Lehmann's and Ritz's bounds from two functions for a linear rotor in an axial field

A linear rotor has H = L² + V with V = (1/2) cos θ, in units of its rotational constant. E₀ < E₁ < … are its levels among functions of θ alone. Enclose E₀ and E₁ with 2 × 2 matrices.

Bounds, including those on roots, are rounded outwards (lower ones down, upper ones up). Percentage gaps come from the rounded numbers as printed.

Here ∇²ψ = ψ″ + ψ′ cot θ, with weight sin θ. With c = cos θ ∈ [−1, 1], V = c/2.

Without V, level n is n(n + 1). Since
  V + 1/2 = c/2 + 1/2 = (1/2)(c + 1) ≥ 0
min–max gives E₂ ≥ 6 − 1/2 = 11/2.

Put K = H − 11/2, and take χ₁ = 1 and χ₂ = c. Then Kχ₁ = c/2 − 11/2 and Kχ₂ = c²/2 − 7c/2. Averaging over the normalized measure, ⟨cⁿ⁺²⟩/⟨cⁿ⟩ = (n + 1)/(n + 3) and odd moments vanish, so ⟨c²⟩ = 1/3 and ⟨c⁴⟩ = 1/5. Then
  A₁₁ = (χ₁, Kχ₁) = ⟨c/2 − 11/2⟩ = −11/2
  A₁₂ = (χ₁, Kχ₂) = ⟨c²/2 − 7c/2⟩ = 1/6
  A₂₂ = (χ₂, Kχ₂) = ⟨c³/2 − 7c²/2⟩ = −7/6
  B₁₁ = (Kχ₁, Kχ₁) = ⟨c²/4 − 11c/2 + 121/4⟩ = 1/12 + 121/4 = 91/3
  B₁₂ = (Kχ₁, Kχ₂) = ⟨c³/4 − 9c²/2 + 77c/4⟩ = −3/2
  B₂₂ = (Kχ₂, Kχ₂) = ⟨c⁴/4 − 7c³/2 + 49c²/4⟩ = 1/20 + 49/12 = 62/15
and the overlaps are S = [[1, 0], [0, 1/3]]. A is negative definite, with determinant 115/18.

Write E = 11/2 − s. Ritz's det(A + sS) = 0 is 6s² − 54s + 115 = 0, with roots of at least 5.540832 and 3.459167. Lehmann's det(B + sA) = 0 is 1150s² − 10372s + 22163 = 0, with roots of at most 5.541072 and 3.47806. The latter is Ritz's method for 1/K on the vectors Kχ, and gives lower bounds on E₀ and E₁, since K has no third negative level.

So −0.041072 ≤ E₀ ≤ −0.040832 and 2.021940 ≤ E₁ ≤ 2.040833, gaps of 0.012% and 0.91% of the numerical spacing. The uncertified numerical values are −0.0410508 and 2.0243690.